# Bounds from the two-particle reduced Hamiltonian: two Be–S π bonds and one empty orbital of BeS at 1.55 Å

BeS, with its nuclei 1.55 Å apart along z. We keep 4 electrons in 5 localized RHF/cc-pVTZ orbitals, and freeze the other 16. Filled in the mean field: 1 = πx(Be–S), 2 = πy(Be–S). Empty: 3 = sp(Be), 4 = πx*(Be–S), 5 = πy*(Be–S).

H = Σ h_pq E_pq + ½ Σ (pq|rs) (E_pq E_rs − δ_qr E_ps), where E_pq = a†_p↑ a_q↑ + a†_p↓ a_q↓. It is defined by these rounded integrals, in units of 10 millihartree, with h_pq = h_qp and (pq|rs) = (qp|rs) = (rs|pq). Any others are zero.
h11 = −149, h22 = −149, h33 = −96, h44 = −101, h55 = −101, h14 = 14, h25 = 14
(11|11) = 41, (11|22) = 37, (11|33) = 24, (11|44) = 33, (11|55) = 30, (22|22) = 41, (22|33) = 24, (22|44) = 30, (22|55) = 33, (33|33) = 43, (33|44) = 32, (33|55) = 32, (44|44) = 34, (44|55) = 31, (55|55) = 34
(12|12) = 2, (13|13) = 1, (14|14) = 7, (15|15) = 1, (23|23) = 1, (24|24) = 1, (25|25) = 7, (34|34) = 4, (35|35) = 4, (45|45) = 2
(11|14) = −6, (11|25) = −5, (22|14) = −5, (22|25) = −6, (33|14) = 5, (33|25) = 5, (44|14) = 1, (44|25) = 1, (55|14) = 1, (55|25) = 1
(12|45) = 1, (13|34) = 1, (14|25) = 5, (15|24) = 1, (23|35) = 1

Proved bounds are rounded outwards, and the gaps between them come from the printed numbers. Means, estimates and other approximate numbers below are rounded one at a time, so a list of them can miss its exact total in the last digit, and one that shows as zero may just be small. The bounds and gains that are used to compare choices come from unrounded coefficients, so a proof with rounded ones can differ from them. Choices that are combined are tuned again together, so their gains do not simply add.

The aim is to bound the lowest energy E of 4 electrons from below, with a proof that diagonalizes only a two-particle matrix.

## A trial state

H is small enough to diagonalize numerically, so we use the ground state and its energy to choose a short trial state, allowing up to nine configurations and 36 determinants in all. For an upper bound, mix these configurations, where |↑20↓0⟩ means a†_1↑ a†_2↑ a†_2↓ a†_4↓ acting on the vacuum, and so on:
φ1 = |22000⟩
φ2 = |20002⟩ + |02020⟩
φ3 = |↑↑0↓↓⟩ + |↑↓0↑↓⟩ − 2|↑↓0↓↑⟩ − 2|↓↑0↑↓⟩ + |↓↑0↓↑⟩ + |↓↓0↑↑⟩
φ4 = |2↑00↓⟩ − |2↓00↑⟩ + |↑20↓0⟩ − |↓20↑0⟩
The determinant |22000⟩ has the energy −2·149 − 2·149 + 41 + 41 + 4·37 − 2·2 = −370. By the Slater–Condon rules, the lower triangle of ⟨φi|H + 370|φj⟩ is
φ1: 0
φ2: 14, 126
φ3: −30, −48, 852
φ4: −8, 20, −48, 172
Take ψ = 100 φ1 − 10 φ2 + 3 φ3 + 6 φ4. Then ⟨ψ|H + 370|ψ⟩ = −30388 and ⟨ψ|ψ⟩ = 10452, so E ≤ −370 − 30388/10452 ≤ −372.90.

## Putting every pair in the lowest pair state

Each of N particles belongs to N − 1 pairs, so H is the sum over all pairs of M/(N − 1), where M = h(1) + h(2) + (N − 1) v(1, 2) is Coleman's reduced Hamiltonian for two particles, and v is the repulsion. If M's lowest eigenvalue is m, then M − m is a sum of projectors on pair states, each of which contributes the square of an operator that removes a pair. There are N(N − 1)/2 pairs, so E ≥ N m/2.

Write s12 for the singlet pair state of orbitals 1 and 2, t12 for their triplets, and so on. The diagonal of M is 2 h_pp + (N − 1)(pp|pp) for s_pp, and h_pp + h_qq + (N − 1)((pp|qq) ± (pq|pq)) for s_pq and t_pq. All eigenvalues below include the off-diagonal elements too, and were bounded in exact arithmetic.

With N = 4 electrons, the diagonal is
s11 −175, s12 −181, s13 −170, s14 −130, s15 −157, s22 −175, s23 −170, s24 −157, s25 −130, s33 −63, s34 −89, s35 −89, s44 −100, s45 −103, s55 −100
t12 −193, t13 −176, t14 −172, t15 −163, t23 −176, t24 −163, t25 −172, t34 −113, t35 −113, t45 −115
Its lowest singlet and triplet eigenvalues are at least −187.67 and −195.47, so E ≥ −2·195.47 = −390.94.

The same can be done with the 6 holes. The completely filled state has the energy 165. Holes repel each other as electrons do, and their one-particle matrix is minus the Fock matrix of that state, h′_pq = −h_pq − Σ_r (2 (pq|rr) − (pr|rq)):
h′11 = −129, h′22 = −129, h′33 = −161, h′44 = −171, h′55 = −171, h′14 = −10, h′25 = −10

With N = 6 holes, the diagonal is
s11 −53, s12 −63, s13 −165, s14 −100, s15 −145, s22 −53, s23 −165, s24 −145, s25 −100, s33 −107, s34 −152, s35 −152, s44 −172, s45 −177, s55 −172
t12 −83, t13 −175, t14 −170, t15 −155, t23 −175, t24 −155, t25 −170, t34 −192, t35 −192, t45 −197
Its lowest singlet and triplet eigenvalues are at least −189.83 and −200.45, so E ≥ 165 − 3·200.45 = −436.35.

Electrons do better, so go on with electrons. The bound is still about 18.0 below the upper bound.

## Limits on how the pairs can be distributed

From now on let s12 and t12 also stand for the mean numbers of electron pairs in those states, and n1 for the mean number of electrons in orbital 1. Counting pairs gives 3 n1 = 2 s11 + Σ_q (s1q + t1q), over q ≠ 1. The bound lets all 6 pairs sit in one state, which fermions can't do. None of these quantities can be negative:
- 3 − Σ s, summed over all singlet states, which is half the excess of the total spin squared over its least value.
- 1 − n_p + s_pp, 2 − n_p − n_q + 2 s_pq and 6 − 3 n_p − 3 n_q + 2 t_pq, from squaring the operators that add a pair of electrons (the Q condition).
- n_p − 2 s_pp, n_p + s_pq − t_pq and 3 n_p − 3 s_pq − t_pq, from squaring the operators that flip a spin in p, or move a particle from p to q without or with a spin matrix (the G condition).
Subtracting any positive multiples of them from H only lowers it, and changes only the diagonal of M and a constant. Subtracting x s_pq or x t_pq lowers that element by 3x, and subtracting x n_p lowers each element by x for each of its particles in p.

Optimizing all 71 quantities together shows that they could raise the bound to about −382.48 (computed, not proved), and we look for a short proof that comes close to that. We add a few quantities at a time, and stop when the rest would close little of the gap to the upper bound.

## Round 1

The bound so far would be reached by about these numbers of pairs, after sharing out any under 0.1 among the rest:
t12 = 5.79, t45 = 0.21
They imply n ≈ (1.93, 1.93, 0.00, 0.07, 0.07), against (1.96, 1.96, 0.00, 0.04, 0.04) in ψ. By itself a quantity can help only if it is negative for these numbers, and it can be used most heavily if it is nearly zero in ψ. Each table has a selection of the quantities not yet subtracted. Of those that are clearly negative, it has up to seven that are most negative compared with their effect on M, and any with Σ s. Of those that are clearly positive, it has the one that is smallest in ψ. The last column is what each quantity would add alone, with the best multiples (computed, not proved).

| quantity | for these numbers | in ψ | gain |
| --- | --- | --- | --- |
| 3 − Σ s | 3.00 | 0.00 | 0.0 |
| 1 − n1 + s11 | −0.93 | 0.01 | 4.8 |
| 1 − n2 + s22 | −0.93 | 0.01 | 4.8 |
| 2 − n1 − n2 + 2 s12 | −1.86 | 0.02 | 3.1 |
| n1 + s12 − t12 | −3.86 | 0.04 | 6.4 |
| n2 + s12 − t12 | −3.86 | 0.04 | 6.4 |
| n4 + s45 − t45 | −0.14 | 0.04 | 1.0 |
| n5 + s45 − t45 | −0.14 | 0.04 | 1.0 |

Optimizing these together, and leaving out those that add little, leads us to subtract
2.2(1 − n1 + s11) + 1.7(n2 + s12 − t12)

This leaves the constant 2.2 to pay, and the diagonal of M becomes
s11 −177.2, s12 −185.6, s13 −167.8, s14 −127.8, s15 −154.8, s22 −178.4, s23 −171.7, s24 −158.7, s25 −131.7, s33 −63, s34 −89, s35 −89, s44 −100, s45 −103, s55 −100
t12 −187.4, t13 −173.8, t14 −169.8, t15 −160.8, t23 −177.7, t24 −164.7, t25 −173.7, t34 −113, t35 −113, t45 −115
Its lowest singlet and triplet eigenvalues are at least −190.23 and −190.2, so E ≥ −2·190.23 − 2.2 = −382.66.

## Where the slack is

As we saw, all the quantities together give about −382.48. They only change the diagonal of M. The full D, Q and G conditions, whose squares also mix different orbitals, would give about −373.11 with the same limit on the spin (both computed, not proved).

The lower bound is at most 9.76 below the upper bound. Evaluating each nonnegative part in ψ shows where that slack lies.

| part | slack |
| --- | --- |
| 2.2(1 − n1 + s11) | 0.02 |
| 1.7(n2 + s12 − t12) | 0.07 |
| the pairs above the lowest eigenvalue of M | 9.66 |
| rounding of the total and of the rows above | 0.01 |

## Result

So −382.66 ≤ E ≤ −372.90 is proved for this Hamiltonian. The window is 9.76 wide (about 98 millihartree). Diagonalizing in floating point gives E ≈ −373.04, which isn't part of the proof.

# The same method for three empty orbitals and two lone pairs of BeS at 2.25 Å

BeS, with its nuclei 2.25 Å apart along z. We keep 4 electrons in 5 localized RHF/cc-pVTZ orbitals, and freeze the other 16. Filled in the mean field: 1 = px(S), 2 = py(S). Empty: 3 = pz(Be), 4 = px(Be), 5 = py(Be).

H = Σ h_pq E_pq + ½ Σ (pq|rs) (E_pq E_rs − δ_qr E_ps), where E_pq = a†_p↑ a_q↑ + a†_p↓ a_q↓. It is defined by these rounded integrals, in units of 10 millihartree, with h_pq = h_qp and (pq|rs) = (qp|rs) = (rs|pq). Any others are zero.
h11 = −149, h22 = −149, h33 = −76, h44 = −82, h55 = −82, h14 = 16, h25 = 16
(11|11) = 42, (11|22) = 38, (11|33) = 21, (11|44) = 24, (11|55) = 23, (22|22) = 42, (22|33) = 21, (22|44) = 23, (22|55) = 24, (33|33) = 39, (33|44) = 33, (33|55) = 33, (44|44) = 35, (44|55) = 31, (55|55) = 35
(12|12) = 2, (14|14) = 3, (25|25) = 3, (34|34) = 2, (35|35) = 2, (45|45) = 2
(11|14) = −6, (11|25) = −5, (22|14) = −5, (22|25) = −6, (33|14) = 3, (33|25) = 3, (44|14) = 3, (44|25) = 2, (55|14) = 2, (55|25) = 3
(12|15) = −1, (12|24) = −1, (12|45) = 1, (14|25) = 3

The aim is to bound the lowest energy E of 4 electrons from below, with a proof that diagonalizes only a two-particle matrix.

## A trial state

H is small enough to diagonalize numerically, so we use the ground state and its energy to choose a short trial state, allowing up to nine configurations and 36 determinants in all. For an upper bound, mix these configurations, where |↑↑0↓↓⟩ means a†_1↑ a†_2↑ a†_4↓ a†_5↓ acting on the vacuum, and so on:
φ1 = |22000⟩
φ2 = |↑↑0↓↓⟩ − |↑↓0↓↑⟩ − |↓↑0↑↓⟩ + |↓↓0↑↑⟩
φ3 = |20002⟩ + |02020⟩
The determinant |22000⟩ has the energy −2·149 − 2·149 + 42 + 42 + 4·38 − 2·2 = −364. By the Slater–Condon rules, the lower triangle of ⟨φi|H + 364|φj⟩ is
φ1: 0
φ2: −12, 276
φ3: 6, −20, 142
Take ψ = 50 φ1 + 2 φ2 − 2 φ3. Then ⟨ψ|H + 364|ψ⟩ = −1768 and ⟨ψ|ψ⟩ = 2524, so E ≤ −364 − 1768/2524 ≤ −364.70.

## Putting every pair in the lowest pair state

All eigenvalues below include the off-diagonal elements too, and were bounded in exact arithmetic.

With N = 4 electrons, the diagonal is
s11 −172, s12 −178, s13 −162, s14 −150, s15 −162, s22 −172, s23 −162, s24 −162, s25 −150, s33 −35, s34 −53, s35 −53, s44 −59, s45 −65, s55 −59
t12 −190, t13 −162, t14 −168, t15 −162, t23 −162, t24 −162, t25 −168, t34 −65, t35 −65, t45 −77
Its lowest singlet and triplet eigenvalues are at least −179.99 and −191.1, so E ≥ −2·191.1 = −382.2.

The same can be done with the 6 holes. The completely filled state has the energy 173. Holes repel each other as electrons do, and their one-particle matrix is minus the Fock matrix of that state, h′_pq = −h_pq − Σ_r (2 (pq|rr) − (pr|rq)):
h′11 = −100, h′22 = −100, h′33 = −175, h′44 = −168, h′55 = −168, h′14 = −14, h′25 = −14

With N = 6 holes, the diagonal is
s11 10, s12 0, s13 −170, s14 −133, s15 −153, s22 10, s23 −170, s24 −153, s25 −133, s33 −155, s34 −168, s35 −168, s44 −161, s45 −171, s55 −161
t12 −20, t13 −170, t14 −163, t15 −153, t23 −170, t24 −153, t25 −163, t34 −188, t35 −188, t45 −191
Its lowest singlet and triplet eigenvalues are at least −174.31 and −192.37, so E ≥ 173 − 3·192.37 = −404.11.

Electrons do better, so go on with electrons. The bound is still about 17.5 below the upper bound.

## Limits on how the pairs can be distributed

From now on let s12 and t12 also stand for the mean numbers of electron pairs in those states, and n1 for the mean number of electrons in orbital 1. Counting pairs gives 3 n1 = 2 s11 + Σ_q (s1q + t1q), over q ≠ 1. None of these quantities can be negative:
- 3 − Σ s, summed over all singlet states, which is half the excess of the total spin squared over its least value.
- 1 − n_p + s_pp, 2 − n_p − n_q + 2 s_pq and 6 − 3 n_p − 3 n_q + 2 t_pq, from squaring the operators that add a pair of electrons (the Q condition).
- n_p − 2 s_pp, n_p + s_pq − t_pq and 3 n_p − 3 s_pq − t_pq, from squaring the operators that flip a spin in p, or move a particle from p to q without or with a spin matrix (the G condition).
Subtracting x s_pq or x t_pq lowers that element by 3x, and subtracting x n_p lowers each element by x for each of its particles in p.

Optimizing all 71 quantities together shows that they could raise the bound to about −370.33 (computed, not proved), and we look for a short proof that comes close to that.

## Round 1

The bound so far would be reached by about these numbers of pairs, after sharing out any under 0.1 among the rest:
t12 = 6
They imply n ≈ (2.00, 2.00, 0.00, 0.00, 0.00), against (1.99, 1.99, 0.00, 0.01, 0.01) in ψ. The last column is what each quantity would add alone, with the best multiples (computed, not proved).

| quantity | for these numbers | in ψ | gain |
| --- | --- | --- | --- |
| 3 − Σ s | 3.00 | 0.00 | 0.0 |
| 1 − n1 + s11 | −1.00 | 0.00 | 7.3 |
| 1 − n2 + s22 | −1.00 | 0.00 | 7.3 |
| 2 − n1 − n2 + 2 s12 | −2.00 | 0.00 | 3.8 |
| n1 + s12 − t12 | −4.00 | 0.01 | 7.6 |
| n2 + s12 − t12 | −4.00 | 0.01 | 7.6 |

Optimizing these together, and leaving out those that add little, leads us to subtract
4.5(1 − n1 + s11) + 1.9(n2 + s12 − t12)

This leaves the constant 4.5 to pay, and the diagonal of M becomes
s11 −176.5, s12 −181.1, s13 −157.5, s14 −145.5, s15 −157.5, s22 −175.8, s23 −163.9, s24 −163.9, s25 −151.9, s33 −35, s34 −53, s35 −53, s44 −59, s45 −65, s55 −59
t12 −181.7, t13 −157.5, t14 −163.5, t15 −157.5, t23 −163.9, t24 −163.9, t25 −169.9, t34 −65, t35 −65, t45 −77
Its lowest singlet and triplet eigenvalues are at least −182.93 and −182.96, so E ≥ −2·182.96 − 4.5 = −370.42.

## Where the slack is

As we saw, all the quantities together give about −370.33. They only change the diagonal of M. The full D, Q and G conditions, whose squares also mix different orbitals, would give about −364.82 with the same limit on the spin (both computed, not proved).

The lower bound is at most 5.72 below the upper bound.

| part | slack |
| --- | --- |
| 4.5(1 − n1 + s11) | 0.01 |
| 1.9(n2 + s12 − t12) | 0.01 |
| the pairs above the lowest eigenvalue of M | 5.70 |

## Result

So −370.42 ≤ E ≤ −364.70 is proved for this Hamiltonian. The window is 5.72 wide (about 57 millihartree). Diagonalizing in floating point gives E ≈ −364.81, which isn't part of the proof.

# The same method for 9 electrons in 6 orbitals of V(CH₃)₃⁻ with its V–C2, V–C6 and V–C10 bonds stretched to 3.60 Å

V(CH₃)₃⁻, trigonal planar at the metal, with its V–C2, V–C6 and V–C10 bonds stretched from 2.13 to 3.60 Å. Its heavy atoms lie in the xz plane. We keep 9 electrons in 6 delocalized ROHF/def2-SVP orbitals of the doublet, named by their main parts, and freeze the other 42. Filled in the mean field: 1 = dz²(V), 2 = σ(V–C10) + σ(V–C2) + σ(V–C6), 3 = σ(V–C10) − σ(V–C2) − σ(V–C6), 4 = σ(V–C2) − σ(V–C6). Half filled: 5 = dxy(V). Empty: 6 = s(V) − sp(C2) − sp(C6) − sp(C10).

H = Σ h_pq E_pq + ½ Σ (pq|rs) (E_pq E_rs − δ_qr E_ps), where E_pq = a†_p↑ a_q↑ + a†_p↓ a_q↓. It is defined by these rounded integrals, in units of 10 millihartree, with h_pq = h_qp and (pq|rs) = (qp|rs) = (rs|pq). Any others are zero.
h11 = −294, h22 = −174, h33 = −161, h44 = −160, h55 = −296, h66 = −167, h12 = 1, h13 = −8, h16 = −6, h26 = −19
(11|11) = 73, (11|22) = 23, (11|33) = 19, (11|44) = 19, (11|55) = 68, (11|66) = 25, (22|22) = 21, (22|33) = 22, (22|44) = 21, (22|55) = 23, (22|66) = 21, (33|33) = 29, (33|44) = 17, (33|55) = 19, (33|66) = 21, (44|44) = 30, (44|55) = 19, (44|66) = 21, (55|55) = 76, (55|66) = 25, (66|66) = 21
(15|15) = 3, (16|16) = 1, (23|23) = 10, (24|24) = 9, (26|26) = 5, (34|34) = 7, (36|36) = 5, (46|46) = 5
(11|12) = −1, (11|13) = 4, (11|16) = 2, (11|26) = 7, (22|23) = 1, (22|26) = −1, (33|23) = 7, (33|26) = −3, (33|36) = −5, (44|12) = 1, (44|23) = −8, (44|26) = −3, (44|36) = 5, (55|12) = −1, (55|13) = 3, (55|16) = 2, (55|26) = 7
(12|23) = −1, (13|26) = 1, (14|24) = 1, (14|34) = −1, (14|46) = −1, (23|36) = −6, (24|34) = −8, (24|46) = −6, (34|46) = 5

The aim is to bound the lowest energy E of 9 electrons from below, with a proof that diagonalizes only a two-particle matrix.

## A trial state

H is small enough to diagonalize numerically, so we use the ground state and its energy to choose a short trial state, allowing up to nine configurations and 36 determinants in all. For an upper bound, mix these configurations, where |2222↑0⟩ means a†_1↑ a†_1↓ a†_2↑ a†_2↓ a†_3↑ a†_3↓ a†_4↑ a†_4↓ a†_5↑ acting on the vacuum, and so on:
φ1 = |2222↑0⟩
φ2 = |2022↑2⟩
φ3 = |2220↑2⟩
φ4 = |2202↑2⟩
The determinant |2222↑0⟩ has the energy −2·294 − 2·174 − 2·161 − 2·160 − 296 + 73 + 21 + 29 + 30 + 4·23 + 4·19 + 4·19 + 2·68 + 4·22 + 4·21 + 2·23 + 4·17 + 2·19 + 2·19 − 3 − 2·10 − 2·9 − 2·7 = −1034. By the Slater–Condon rules, the lower triangle of ⟨φi|H + 1034|φj⟩ is
φ1: 0
φ2: 5, 38
φ3: 5, 9, 39
φ4: 5, 10, 7, 40
Take ψ = 10 φ1 − φ2 − φ3 − φ4. Then ⟨ψ|H + 1034|ψ⟩ = −131 and ⟨ψ|ψ⟩ = 103, so E ≤ −1034 − 131/103 ≤ −1035.27.

## Putting every pair in the lowest pair state

All eigenvalues below include the off-diagonal elements too, and were bounded in exact arithmetic.

With N = 9 electrons, the diagonal is
s11 −4, s12 −284, s13 −303, s14 −302, s15 −22, s16 −253, s22 −180, s23 −79, s24 −94, s25 −286, s26 −133, s33 −90, s34 −129, s35 −305, s36 −120, s44 −80, s45 −304, s46 −119, s55 16, s56 −263, s66 −166
t12 −284, t13 −303, t14 −302, t15 −70, t16 −269, t23 −239, t24 −238, t25 −286, t26 −213, t34 −241, t35 −305, t36 −200, t45 −304, t46 −199, t56 −263
Its lowest singlet and triplet eigenvalues are at least −313.76 and −315.95, so E ≥ −4.5·315.95 = −1421.775.

The same can be done with the 3 holes. The completely filled state has the energy −892. Holes repel each other as electrons do, and their one-particle matrix is minus the Fock matrix of that state, h′_pq = −h_pq − Σ_r (2 (pq|rr) − (pr|rq)):
h′11 = −83, h′22 = −43, h′33 = −42, h′44 = −43, h′55 = −85, h′66 = −64, h′12 = 1, h′13 = −4, h′16 = −1, h′26 = −8

With N = 3 holes, the diagonal is
s11 −20, s12 −80, s13 −87, s14 −88, s15 −26, s16 −95, s22 −44, s23 −21, s24 −26, s25 −82, s26 −55, s33 −26, s34 −37, s35 −89, s36 −54, s44 −26, s45 −90, s46 −55, s55 −18, s56 −99, s66 −86
t12 −80, t13 −87, t14 −88, t15 −38, t16 −99, t23 −61, t24 −62, t25 −82, t26 −75, t34 −65, t35 −89, t36 −74, t45 −90, t46 −75, t56 −99
Its lowest singlet and triplet eigenvalues are at least −101.04 and −101.58, so E ≥ −892 − 1.5·101.58 = −1044.37.

Holes do better, so go on with holes. The bound is still about 9.1 below the upper bound.

## Limits on how the pairs can be distributed

From now on let s12 and t12 also stand for the mean numbers of hole pairs in those states, and n1 for the mean number of holes in orbital 1. Counting pairs gives 2 n1 = 2 s11 + Σ_q (s1q + t1q), over q ≠ 1. The bound lets all 3 pairs sit in one state, which fermions can't do. None of these quantities can be negative:
- 1.5 − Σ s, summed over all singlet states, which is half the excess of the total spin squared over its least value.
- 1 − n_p + s_pp, 2 − n_p − n_q + 2 s_pq and 6 − 3 n_p − 3 n_q + 2 t_pq, from squaring the operators that add a pair of holes (the D condition).
- n_p − 2 s_pp, n_p + s_pq − t_pq and 3 n_p − 3 s_pq − t_pq, from squaring the operators that flip a spin in p, or move a particle from p to q without or with a spin matrix (the G condition).
Subtracting x s_pq or x t_pq lowers that element by 2x, and subtracting x n_p lowers each element by x for each of its particles in p.

Optimizing all 103 quantities together shows that they could raise the bound to about −1040.68 (computed, not proved), and we look for a short proof that comes close to that.

## Round 1

The bound so far would be reached by about these numbers of pairs, after sharing out any under 0.1 among the rest:
t12 = 0.24, t16 = 2.76
They imply n ≈ (1.50, 0.12, 0.00, 0.00, 0.00, 1.38), against (0.00, 0.02, 0.02, 0.02, 1.00, 1.94) in ψ. The last column is what each quantity would add alone, with the best multiples (computed, not proved).

| quantity | for these numbers | in ψ | gain |
| --- | --- | --- | --- |
| 1.5 − Σ s | 1.50 | 0.00 | 0.0 |
| 1 − n1 + s11 | −0.50 | 1.00 | 0.2 |
| 1 − n6 + s66 | −0.38 | 0.03 | 3.5 |
| n2 + s12 − t12 | −0.12 | 0.02 | 0.3 |
| 2 − n1 − n6 + 2 s16 | −0.88 | 0.06 | 0.4 |
| n1 + s16 − t16 | −1.26 | 0.00 | 0.8 |
| n6 + s16 − t16 | −1.38 | 1.94 | 0.4 |

Optimizing these together, and leaving out those that add little, leads us to subtract
12.7(1 − n6 + s66) + 0.3(n1 + s16 − t16)

This leaves the constant 12.7 to pay, and the diagonal of M becomes
s11 −20.6, s12 −80.3, s13 −87.3, s14 −88.3, s15 −26.3, s16 −83.2, s22 −44, s23 −21, s24 −26, s25 −82, s26 −42.3, s33 −26, s34 −37, s35 −89, s36 −41.3, s44 −26, s45 −90, s46 −42.3, s55 −18, s56 −86.3, s66 −86
t12 −80.3, t13 −87.3, t14 −88.3, t15 −38.3, t16 −86, t23 −61, t24 −62, t25 −82, t26 −62.3, t34 −65, t35 −89, t36 −61.3, t45 −90, t46 −62.3, t56 −86.3
Its lowest singlet and triplet eigenvalues are at least −90.7 and −90.71, so E ≥ −892 − 1.5·90.71 − 12.7 = −1040.765.

## Where the slack is

As we saw, all the quantities together give about −1040.68. They only change the diagonal of M. The full D, Q and G conditions, whose squares also mix different orbitals, would give about −1035.42 with the same limit on the spin (both computed, not proved).

The lower bound is at most 5.50 below the upper bound.

| part | slack |
| --- | --- |
| 12.7(1 − n6 + s66) | 0.37 |
| 0.3(n1 + s16 − t16) | 0.00 |
| the pairs above the lowest eigenvalue of M | 5.12 |
| rounding of the total and of the rows above | 0.01 |

## Result

So, rounding outwards, −1040.77 ≤ E ≤ −1035.27 is proved for this Hamiltonian. The window is 5.50 wide (about 55 millihartree). Diagonalizing in floating point gives E ≈ −1035.40, which isn't part of the proof.